Ground state of 5 particles with the Coulomb repulsion 1/r on a prolate spheroid

5 identical classical particles lie on the spheroid ρ² + (z/2)² = 1 (ρ is the distance from the z axis). Each of the 10 pairs adds v = 1/r, with r the straight-line distance. Enclose the lowest energy E₀ over all configurations.

Bounds, including the cost of any other n, are rounded outwards (lower ones down, upper ones up). Gaps come from the printed bounds, and shares of the gap are rounded so that they add up.

The tangent in r² at r = 3.16 gives v ≥ 0.47468 − 0.015846r² (rounded outwards). All points lie in a ball of squared radius 4, so Σ_pairs r² ≤ 100, and E₀ ≥ 3.16. A regular 5-gon at ρ = 1 has the distances 1.176, 1.902. Unrounded, they give v = 0.851, 0.526, so E₀ ≤ 6.89.

The best of 600 numerical descents (point group C2), with its particles grouped by place on the meridian, and with distances and energies from the unrounded positions:
particles | ρ | z | azimuths φ (°) | nearest r
1 | 0.15 | 1.977 | 0 | 1.664
1 | 0.935 | 0.712 | 194 | 1.664
1 | 1 | 0 | 64 | 1.891
1 | 0.935 | −0.712 | 295 | 1.664
1 | 0.15 | −1.977 | 129 | 1.664
Pairs between rows add 0.600850 (1 with 2), 0.456293 (1 with 3), 0.353343 (1 with 4), 0.252273 (1 with 5), 0.528690 (2 with 3), 0.494829 (2 with 4), 0.353343 (2 with 5), 0.528690 (3 with 4), 0.456293 (3 with 5), 0.600850 (4 with 5). The total, verified and rounded up, gives E₀ ≤ 4.62546.

Let K(x, x′) = Σ_m K_m(s, s′) cos m(φ − φ′), s being the place on the meridian. If each K_m is a positive semidefinite form in a few functions of s, then Σ_ij K, with i = j included, is a sum of squares. Subtracting it and sharing the one-body terms among the pairs gives E₀ ≥ 10 min [v − 2K(x, x′) + W(x) + W(x′)] with W = −K(x, x)/4. With functions adapted to the trial configuration above, a semidefinite program picks K at sampled positions, and the minimum is then bounded rigorously on small cells that cover all positions. Its dual, the relaxed optimum, is a pair distribution that no configuration need have. The table gives its (uncertified) particle count and mean z in zones cut midway between the rows above, omitting zones with under 0.01 and merging neighbours whose means nearly coincide. Gaps are relative to 5a|v′(a)| = 3.01, with a = 1.66 the median nearest distance.
functions for m = 0, 1, … | relaxed optimum | lower bound | gap | seconds
3 1 | 1.46 at 1.94, 1.05 at 0.61, 1.04 at −0.63, 1.45 at −1.93 | 4.322 | 10% | 6.0
4 2 | 1.49 at 2, 0.88 at 0.39, 1.13 at −0.29, 1.5 at −2 | 4.390 | 7.8% | 6.6
6 4 2 | 1.06 at 1.98, 0.91 at 0.69, 0.91 at 0.06, 1.06 at −0.65, 1.06 at −1.98 | 4.6077 | 0.59% | 7.9
8 6 4 2 1 | 1.01 at 1.97, 1.33 at 0.61, 0.34 at −0.01, 1.31 at −0.61, 1.01 at −1.97 | 4.62279 | 0.089% | 8.3
11 9 7 6 4 2 | 1 at 1.98, 1.22 at 0.64, 0.57 at ≈0, 1.21 at −0.64, 1 at −1.98 | 4.62468 | 0.026% | 10

Of the best kernel's gap of 0.00078 (with shares from unrounded values), 56% is the trial's Σ_ij K, led by m = 3 (51%). Passing from sampled positions to whole cells loses 30%, and the rest is pairs above the minimum.

The number n of particles with |z| < 2 cos(π/4) ≈ 1.414 is 3 in the trial and 3 in the best kernel's relaxed optimum. Once n is fixed, pairs with two, one or no particles there can have separate minima. For n = 3 a new kernel gives 3 × 0.4659438 + 6 × 0.46277538 + 1 × 0.45008002 ≥ 4.62456. One more kernel is made for n = 0 to 2 together and one for n = 4 to 5 together (33 s in all), and each n takes the best bound from any kernel, the earlier ones included:
n | E, at least
0 | 4.82502
1 | 4.74799
2 | 4.67048
3 | 4.62468
4 | 4.68416
5 | 4.78811
Every ground state thus has n = 3, and any other n costs at least 0.045 more. In all, 4.62468 ≤ E₀ ≤ 4.62546, a gap of 0.026% against the tangent's 49%.